Josephson array with an opposing second harmonic on the kagome bilayer: moment bootstrap

On the infinite kagome bilayer (one layer directly above the other), each site has a phase θ and an integer charge n = −i∂/∂θ. A site has 4 in-plane bonds and 1 interlayer bond. With θ_ij = θ_i − θ_j,
H = ½ Σ n_i² − 0.1 Σ_in-plane cos θ_ij + 0.05 Σ_in-plane cos 2θ_ij − 0.025 Σ_interlayer cos θ_ij + 0.0125 Σ_interlayer cos 2θ_ij.
Bound the ground-state energy per site, e.

Bounds and proved ranges are rounded outwards (lower ends down, upper ends up). Gaps come from the rounded bounds.

A first lower bound is an uncertainty relation. Let C + iS = 0.1 Σ_in-plane exp i(θ − θ_j) + 0.025 exp i(θ − θ_interlayer) around a site, so that C² + S² ≤ 0.180625. For A = n − i(3/4)S, A†A ≥ 0 reads n² ≥ ¾C − (9/16)S². Bounding each cos 2θ_ij by ±1, a site's energy is at least ½n² − ½C − 0.10625 ≥ (9/32)C² − (1/8)C − 8041/51200, so e ≥ −0.171.

Trial states give the upper bounds 0 from mean-field theory, which has n = 0; −0.00555 from a product of clusters of 3 sites.

The bootstrap works with the moments of a large periodic lattice's ground state, which stays a ground state when averaged over the space group, complex conjugation, the global phase and (θ, n) → (−θ, −n). Let 1 be a neighbour of site 0 across an in-plane bond and 2 be a neighbour across an interlayer bond, with a prime for another such neighbour, and average over the choices. Products are Weyl-ordered. Then
e = ½⟨n²⟩ − 0.2⟨cos(θ₀ − θ₁)⟩ − 0.0125⟨cos(θ₀ − θ₂)⟩ + 0.1⟨cos(2θ₀ − 2θ₁)⟩ + 0.00625⟨cos(2θ₀ − 2θ₂)⟩.
Minimizing this under constraints that the ground state obeys gives a lower bound. For any operators O, the matrix ⟨O†O′⟩ is positive (positivity), and ⟨[H, O]⟩ = 0 (stationarity). As no O can lower the energy, the matrix G(O, O′) = ½⟨O†[H, O′] + O′†[H, O]⟩ is positive too (stability). For example,
⟨[H, n₀ exp i(θ₀ − θ₁)]⟩ = −0.05 + 0.05⟨cos(θ₀ − θ₁)⟩ − 0.15⟨cos(θ₁ − θ₁′)⟩ − 0.0125⟨cos(θ₁ − θ₂)⟩ − ⟨n₀n₁ cos(θ₀ − θ₁)⟩ + ⟨n₀² cos(θ₀ − θ₁)⟩ + 0.05⟨cos(2θ₀ − 2θ₁)⟩ − 0.05⟨cos(3θ₀ − 3θ₁)⟩ + 0.15⟨cos(θ₀ + θ₁ − 2θ₁′)⟩ + 0.0125⟨cos(θ₀ + θ₁ − 2θ₂)⟩ + 0.15⟨cos(2θ₀ − θ₁ − θ₁′)⟩ + 0.0125⟨cos(2θ₀ − θ₁ − θ₂)⟩ − 0.15⟨cos(3θ₀ − θ₁ − 2θ₁′)⟩ − 0.0125⟨cos(3θ₀ − θ₁ − 2θ₂)⟩ = 0
⟨[H, n₀ exp i(θ₀ − θ₂)]⟩ = −0.0125 + 0.0125⟨cos(θ₀ − θ₂)⟩ − 0.2⟨cos(θ₁ − θ₂)⟩ − ⟨n₀n₂ cos(θ₀ − θ₂)⟩ + ⟨n₀² cos(θ₀ − θ₂)⟩ + 0.0125⟨cos(2θ₀ − 2θ₂)⟩ − 0.0125⟨cos(3θ₀ − 3θ₂)⟩ + 0.2⟨cos(θ₀ − 2θ₁ + θ₂)⟩ + 0.2⟨cos(2θ₀ − θ₁ − θ₂)⟩ − 0.2⟨cos(3θ₀ − 2θ₁ − θ₂)⟩ = 0
G(n, n) = 0.2⟨cos(θ₀ − θ₁)⟩ + 0.0125⟨cos(θ₀ − θ₂)⟩ − 0.4⟨cos(2θ₀ − 2θ₁)⟩ − 0.025⟨cos(2θ₀ − 2θ₂)⟩
G(exp(iθ), exp(iθ)) = 1/2
G(n exp(iθ), n exp(iθ)) = 1/8 + (3/2)⟨n²⟩ + 0.2⟨cos(θ₀ − θ₁)⟩ + 0.0125⟨cos(θ₀ − θ₂)⟩ − 0.4⟨cos(2θ₀ − 2θ₁)⟩ − 0.025⟨cos(2θ₀ − 2θ₂)⟩
G(exp(iθ), n exp(iθ)) = 1/4 + ⟨n²⟩

The first rung is positivity for the operators 1, n₀, and n_j and exp ±iθ_0j for the 5 neighbours j of site 0. Later rungs add stationarity and stability, which grow with the moments in use, and these groups of operators (not counting any that the first rung has):
phases (36 operators): exp iθ, exp 2iθ within two steps
far (48 operators): n and exp iθ_ij on bonds with an end within one step
two-step (44 operators): exp iθ_ik for two-step paths ijk that contain site 0
doubles (70 operators): exp 2iθ_ij on bonds at site 0, and exp ±i(θ_ji + θ_jk) for paths ijk that contain site 0
kicks (32 operators): exp iθ_i times 1, n_i, n_j or exp iθ_ij on the same bonds
currents (20 operators): n_i exp ±iθ_ij there
Each dual certificate is checked in interval arithmetic. Its residual is controlled by a priori bounds from ⟨n²⟩ ≤ 0.64, which holds because e is at most the energy of n = 0.

Each row keeps the earlier constraints. Where there was a choice, the first column shows the gap that each candidate would leave, and the best was taken. Gaps to −0.00555 are relative to the best trial state's gain over the state n = 0, which is 0.00555.
gap if added | added | moments | largest matrix | e ≥ | gap | seconds (other candidates excluded)
– | first rung | 17 | 17 | −0.12950 | 2233% | 0.02
phases 1614%, far 2214%, two-step 2145%, doubles 434%, kicks 363%, currents 407%, stationarity 2233%, stability 2233% | kicks | 55 | 32 | −0.02572 | 363% | 0.02
phases 332%, far 361%, two-step 337%, doubles 363%, currents 358%, stationarity 250%, stability 325% | stationarity | 55 | 32 | −0.01944 | 250% | 0.04
phases 230%, far 249%, two-step 228%, doubles 250%, currents 250%, stability 246% | two-step | 162 | 61 | −0.01820 | 228% | 0.07
phases 223%, far 221%, doubles 228%, currents 209%, stability 228% | currents | 179 | 81 | −0.01717 | 209% | 0.1
phases 201%, far 205%, doubles 171%, stability 207% | doubles | 599 | 151 | −0.01503 | 171% | 1
phases 171%, far 166%, stability 155% | stability | 1529 | 151 | −0.01416 | 155% | 8
phases 155%, far 152% | far | 2534 | 195 | −0.01397 | 152% | 34
– | phases | 2651 | 195 | −0.01397 | 152% | 29
The last rung has 108 stationarity equations. Its gap is 197% without doubles, 196% without currents, 167% without two-step, 166% without stability, 162% without stationarity, 155% without far and still 152% without kicks or without phases.

Some optimal moments of the first and last rungs follow. They are uncertified, and quantities at an optimum use their unrounded values. Extremizing a moment on the last rung, with the energy held below the best trial state's, proves a range for it. A dash marks a first-rung moment that isn't in e, or a range that wasn't calculated.
moment | first rung | last rung | proved range
⟨n²⟩ | 0.026 | 0.045 | 0.014 to 0.112
⟨cos(θ₀ − θ₁)⟩ | 0.22 | 0.17 | 0.06 to 0.29
⟨cos(θ₀ − θ₂)⟩ | 0.24 | 0.08 | −0.19 to 0.27
⟨n₀n₁⟩ | – | −0.010 | –
⟨cos(2θ₀ − 2θ₁)⟩ | −0.904 | −0.016 | –
At the last optimum, G(exp(iθ), n exp(iθ))² ≤ G(exp(iθ), exp(iθ)) G(n exp(iθ), n exp(iθ)) reads 0.295² ≤ 0.500 × 0.235. In all, −0.01397 ≤ e ≤ −0.00555. Fitted to the last rung's moments, the operator A ≈ n₀ − 0.12i Σ_in-plane sin θ_0j − 0.038i Σ_interlayer sin θ_0j + 0.031i Σ_in-plane sin 2θ_0j + 0.0038i Σ_interlayer sin 2θ_0j has ⟨A†A⟩ = 0.00070 before rounding, against 0.045 for its first term alone, so its square is a nearly tight constraint.

With kicks, stationarity, two-step, currents and doubles added, at other Josephson couplings:
factor | e ≥ | trial state's e | ⟨n²⟩
1/4 | −0.00081 | −0.00033 | 0.0011 to 0.0034
1/2 | −0.0034 | −0.0013 | 0.004 to 0.019
2 | −0.077 | −0.042 | 0.04 to 0.34
4 | −0.274 | −0.229 | 0.22 to 0.50